SiH₃ torsion in propargylsilane: the A–E splitting

The SiH₃ group of propargylsilane (SMILES C#CC[SiH3]) turns about its Si–C bond. In cm⁻¹, on 2π-periodic functions,

H = −3.31 d²/dφ² + V, V = 771(1 − cos 3φ)/2 + 4(1 − cos 6φ)/2.

V was fitted to MP2/def2-TZVP energies along a relaxed scan, and F = 3.31 comes from the reduced moment of inertia; the rounded numbers define H.

H mixes the waves exp(imφ) only within a class of m modulo 3. Let E_A and E_E be the lowest levels for m ≡ 0 and m ≡ 1, and bound δ = E_E − E_A. All claims are about this model, not about experiment.

Bounds, including derived ones, are rounded outwards (lower ones down, upper ones up). Widths, ratios and the difference of two Ritz values come from the printed numbers.

With c = cos 3φ, V = 389.5 − 385.5c − 4c² ≥ 0. The positive function exp(bc) has local energy Hψ/ψ = V + 29.79(bc − b²(1 − c²)). At b = 2.44 that is 212.1423 − 312.8124c + 173.3577c², least at c = 0.902, so by Barta's inequality both levels are at least 71.03.

In plane waves the diagonal is 3.31m² + 387.5, and m is coupled to m ± 3 by −192.75 and to m ± 6 by −1. For E_E keep the 5 waves m = −5, −2, 1, 4, 7, whose diagonal entries are 470.25, 400.74, 390.81, 440.46, 549.69. The lowest eigenvector of this block is about (0.277, 0.552, 0.626, 0.440, 0.184), and gives E_E ≤ 84.6.

Since V ≥ 0 and E_E ≤ 84.6, on the omitted waves H − E_E is at least the diagonal matrix 3.31m² − 84.6, which is 127.24 at m = −8, 246.4 at m = 10, 315.91 at m = −11 and 474.79 at m = 13, and larger beyond. Eliminating them (a Schur complement) therefore takes at most Σₘ H_am H_mb/(3.31m² − 84.6) from the block, as a matrix in a and b. The corners lose 192.75²/127.24 + 1²/315.91 = 291.99 at m = −5 and 192.75²/246.4 + 1²/474.79 = 150.78 at m = 7; the off-diagonal entries beside them lose 1.51 and 0.782, and the diagonal loses 0.00786 at m = −2 and 0.00406 at m = 4. With 18.0 subtracted from its diagonal, the lowered block has the positive pivots 160.3, 147.2, 117.3, 101.4, 5.1. So E_E ≥ 18.0.

Keeping more waves of least |m| in each class gives (fewer than 3 do not bound δ, and are left out):

waves | E_A | E_E | δ | width/final δ | time
3 | ≤ 129.0 | ≤ 131.6 | no bound | – | 5 ms
5 | [48.8, 83.3] | [18.0, 84.6] | [−66, 36] | 4.7×10⁷ | 20 ms
7 | [73.6, 75.4] | [72.9, 75.7] | [−2.5, 2.1] | 2100000 | 30 ms
9 | [74.513, 74.584] | [74.49, 74.62] | [−0.10, 0.11] | 97000 | 50 ms
11 | [74.5385, 74.5404] | [74.5380, 74.5415] | [−0.0024, 0.0030] | 2500 | 70 ms
13 | [74.539037, 74.539065] | [74.539031, 74.539093] | [−3.4×10⁻⁵, 5.6×10⁻⁵] | 42 | 90 ms
15 | [74.53904338, 74.53904366] | [74.53904547, 74.53904617] | [1.81×10⁻⁶, 2.79×10⁻⁶] | 0.45 | 100 ms
17 | [74.5390434308, 74.5390434327] | [74.5390455978, 74.5390456031] | [2.1651×10⁻⁶, 2.1723×10⁻⁶] | 0.0033 | 100 ms
19 | [74.539043431119, 74.539043431129] | [74.539045598647, 74.539045598675] | [2.167518×10⁻⁶, 2.167556×10⁻⁶] | 1.8×10⁻⁵ | 300 ms

With 3 waves the omitted floor, 119.16 at |m| = 6, is not above the rounded upper bound 129, so E_A has no Schur bound. Barta's bound misses E_A by 3.5, or 1600000 times δ, and the Schur bound overtakes it with 7 waves. The two levels' brackets separate with 15 waves. The difference of two Ritz values is no bound: with 13 waves it is 2.8×10⁻⁵. For propargylsilane the splitting is 64.980 to 64.982 kHz, 6.55×10⁻⁷ of the free rotor's value 3.31 cm⁻¹.

Changing one thing at a time:

change | waves | E_A | δ | lower end/2.167518×10⁻⁶
SiD₃ (F = 1.88) | 25 | [56.557, 56.558] | [2.404×10⁻⁹, 2.405×10⁻⁹] | 0.00111
SiT₃ (F = 1.4) | 27 | [48.942, 48.943] | [3.036×10⁻¹¹, 3.037×10⁻¹¹] | 1.40×10⁻⁵
cos 6φ term dropped | 19 | [73.864, 73.865] | [2.27306×10⁻⁶, 2.27309×10⁻⁶] | 1.05
coefficient 771 lowered to 660 | 19 | [68.913, 68.914] | [8.782×10⁻⁶, 8.783×10⁻⁶] | 4.05
coefficient 771 raised to 890 | 21 | [80.141, 80.142] | [5.338×10⁻⁷, 5.339×10⁻⁷] | 0.246

Without the term in cos 6φ H is Mathieu's operator with q = 771/29.79 ≈ 25.8812. The deep-well formula 178.74·√(2/π)·q^(3/4)·exp(−4√q) gives 2.378×10⁻⁶, which is 1.05 times the certified 2.27306×10⁻⁶.

Gaps and ratios use the printed bounds unless stated. Intermediate decimals and uncertified values are each rounded from full precision. The final splitting is the row with 19 waves.